Extinction rate of a population with infection, coalescence and gap filling

Each site of an infinite chain is empty (0) or holds a particle (1). Strings of adjacent sites change as follows:
1 → 0 at rate 1
10 → 11 and 01 → 11 at rate 0.5 each
11 → 10 and 11 → 01 at rate 0.75 each
101 → 111 at rate 1
Bound the gap α above the empty state: the supremum of the rates at which the mean particle number decays exponentially from every finite start.

Bounds are rounded outwards (lower ones down, upper ones up). The percentage width comes from the printed bounds.

Let [w] count the occurrences of a pattern w, with * for any site, and let a prime denote the expected rate of change. Empty sites can be eliminated, as in [10] = [1] − [11]. Then
[1]′ = −2.5[11] + [1*1] − [111]
[11]′ = [1] − 4.5[11] + 3[1*1] − 4.5[111]
[1*1]′ = [11] − 2[1*1] − 2.5[111] + [1**1] − 0.25[1*11] − 0.25[11*1] − 2[1111]
[111]′ = [11] + 2[1*1] − 9[111] + 1.5[1*11] + 1.5[11*1] − 4.5[1111]

Lower bounds. These equations need not close. It is enough to find a combination F, at least a multiple of the particle number, with F′ ≤ −γF in every finite configuration; then α ≥ γ.
- F = [1] has F′ = −2.5[11] + [1*1] − [111]. On the configurations 1, 11, 101, 111, 1001, 1011, 1101, 1111, −F′/F is 0, 1.25, −0.50, 1.67, 0, 0.50, 0.50, 1.88. In general −F′ + F = 3.5[11] + [001] ≥ 0, which does not show decay.
- F = 20[1] − 9[11] = 11[1] + 9[01] has F′ = −9[1] − 9.5[11] − 7[1*1] + 20.5[111]. On the configurations 1, 11, 101, 111, 1001, 1011, 1101, 1111, −F′/F is 0.45, 0.89, 0.63, 0.77, 0.45, 0.85, 0.85, 0.71. In general −F′ − 0.45F = 0.05[11] + 13.5[011] + 7[101] ≥ 0, so α ≥ 0.45.
- F = 50[1] − 30[11] − 2[1*1] + 8[111] = 26[1] + 16[01] + 2[001] + 6[010] has F′ = −30[1] + 16[11] − 20[1*1] + 18[111] − 2[1**1] + 12.5[1*11] + 12.5[11*1] − 32[1111]. On the configurations 1, 11, 101, 111, 1001, 1011, 1101, 1111, −F′/F is 0.60, 0.63, 0.82, 0.63, 0.62, 0.71, 0.71, 0.70. In general −F′ − 0.6F = 1.2[11] + 0.2[101] + 10.5[0101] + 0.8[0110] + 2[1001] + 10.5[1010] + 8.2[1111] ≥ 0, so α ≥ 0.6.

Upper bounds. Ending the process once its particles span more than 3 sites only speeds the decay. The shapes 1, 11, 101, 111 then have the generator G = [[−2,1,0,0], [3.5,−4.5,0,1], [2,0,−5,2], [0,3.5,2.5,−7]]. The vector f = (49, 60, 48, 53) has −Gf = (38, 45.5, 36, 41) ≤ 0.776f, so α ≤ 0.776. Widths 2, 4, 6, 9, 12 with f optimized give 1.00, 0.690, 0.643, 0.6315, 0.63058 (the last in 4 s).

An F with F′ ≥ −γF likewise gives α ≤ γ. Linear programs over the patterns up to each length, verified in integers, give:
length | α ≥ | α ≤ | seconds
1 | fails (≈ −1.0) | 2.50 | 0.2
2 | 0.450 | 1.04 | 0.2
3 | 0.609 | 0.775 | 0.2
4 | 0.6263 | 0.675 | 0.2
5 | 0.62999 | 0.647 | 0.3
6 | 0.63043 | 0.6371 | 0.6
8 | 0.63047 | 0.6317 | 12

So 0.63047 ≤ α ≤ 0.63058, a width of 0.017% of the upper bound. Of the lengths tried, 2 is the first to prove exponential extinction.